Two strictly correlated electrons in a dot of 16 squares

In the continuous plane, the density ρ is constant on unit squares, listed with their lowest corners: A (1,0) 0.2, B (2,0) 0.2, C (3,0) 0.2, D (1,1) 0.1, E (2,1) 0.1, F (3,1) 0.1, G (4,1) 0.1, H (0,2) 0.1, J (1,2) 0.1, K (2,2) 0.2, L (3,2) 0.1, M (4,2) 0.1, P (1,3) 0.1, Q (2,3) 0.1, R (3,3) 0.1, Y (4,3) 0.1. Pairs at distance d repel with w = 1/d. V is the least mean repulsion of any plan, a joint distribution of the 2 positions with density ρ.

Bounds on V are rounded outwards (lower ones down, upper ones up). Gaps come from the printed numbers.

With ∫rρ = (5.4, 3.8) and ∫r²ρ ≈ 27.133, the mean d² of a pair is at most 2(27.133 − 43.6/2) ≈ 10.67, which would need a fixed centre of mass. As w is falling and convex in d², V ≥ 0.306.

A plan on cell centres becomes a continuous one, with the same distances, when all particles slide together across their cells. This one gives V ≤ 0.348:
probability | cells | d² | repulsion, rounded
0.1 | AL | 8 | 0.354
0.1 | AR | 13 | 0.277
0.1 | BP | 10 | 0.316
0.1 | BQ | 9 | 0.333
0.2 | CK | 5 | 0.447
0.1 | DM | 10 | 0.316
0.1 | EY | 8 | 0.354
0.1 | FH | 10 | 0.316
0.1 | GJ | 10 | 0.316

For a lower bound, take any plan and round each coordinate up or down at random, independently and without bias, to a mesh of spacing h. That adds a variance of h²/6 on average, so if w″ ≤ κ the repulsion rises by at most κh²/6 for each pair and axis, or κh²/3 in all. Lowering 1/d to (3c² − d²)/(2c³) for d < c makes κ = 2/c³. Whatever the plan, each cell's weight goes equally to its corners, giving node occupations m. So for any potential u on the nodes, the rounded plan costs at least the mesh bound, Σmu + min(repulsion − Σu), minimized over all their configurations. For h = 1 and c = 3.1, with an optimal u rounded:
y = 0, x = 1, 2, 3, 4: m = 0.05, 0.1, 0.1, 0.05; u = 0.051, 0.091, 0.107, 0.068
y = 1, x = 1, 2, 3, 4, 5: m = 0.075, 0.15, 0.15, 0.1, 0.025; u = 0.093, 0.165, 0.19, 0.136, 0.056
y = 2, x = 0, 1, 2, 3, 4, 5: m = 0.025, 0.075, 0.125, 0.125, 0.1, 0.05; u = 0.027, 0.11, 0.19, 0.207, 0.153, 0.07
y = 3, x = 0, 1, 2, 3, 4, 5: m = 0.025, 0.075, 0.125, 0.125, 0.1, 0.05; u = 0.017, 0.071, 0.139, 0.155, 0.114, 0.042
y = 4, x = 1, 2, 3, 4, 5: m = 0.025, 0.05, 0.05, 0.05, 0.025; u = 0.017, 0.056, 0.072, 0.042, 0
Rounded down, Σmu is 0.2432 and the minimum is 0.0698, with particles at (1, 2) and (4, 2).

Finer meshes, with upper bounds from sliding plans across cells of side h (the best of which stands for V in gap/V), give
h | nodes | c | mesh bound | κh²/3, rounded up | V ≥ | V ≤ | gap/V | time
1 | 26 | 3.1 | 0.313 | 0.023 | 0.290 | 0.348 | 18% | 0.02 s
1/2 | 83 | 2.9 | 0.3231 | 0.0069 | 0.3162 | 0.3351 | 5.7% | 0.02 s
1/3 | 172 | 2.8 | 0.3258 | 0.0034 | 0.3224 | 0.3323 | 3.0% | 0.07 s
1/4 | 293 | 2.7 | 0.3277 | 0.0022 | 0.3255 | 0.3317 | 1.9% | 0.2 s
1/6 | 631 | 2.7 | 0.3280 | 0.0010 | 0.3270 | 0.3310 | 1.2% | 0.6 s
1/8 | 1097 | 2.7 | 0.3282 | 0.0006 | 0.3276 | 0.3307 | 0.94% | 2 s

Averages over the finest plan (uncertified):
one electron in | its partner's position | distance
A, around (1.5, 0.5) | (3.5, 2.7) | 3.0
B, around (2.5, 0.5) | (2.9, 3.4) | 3.1
C, around (3.5, 0.5) | (1.9, 2.9) | 3.0
D, around (1.5, 1.5) | (4.5, 2.4) | 3.2
E, around (2.5, 1.5) | (3.6, 3.5) | 3.1
F, around (3.5, 1.5) | (0.7, 2.7) | 3.1
G, around (4.5, 1.5) | (1.6, 2.2) | 3.0
H, around (0.5, 2.5) | (3.4, 1.7) | 3.1
J, around (1.5, 2.5) | (4.1, 1.1) | 3.0
K, around (2.5, 2.5) | (3.0, 0.4) | 2.7
L, around (3.5, 2.5) | (1.3, 0.7) | 3.0
M, around (4.5, 2.5) | (1.6, 1.4) | 3.2
P, around (1.5, 3.5) | (3.2, 0.9) | 3.1
Q, around (2.5, 3.5) | (2.8, 0.5) | 3.1
R, around (3.5, 3.5) | (2.2, 0.6) | 3.2
Y, around (4.5, 3.5) | (2.2, 1.3) | 3.2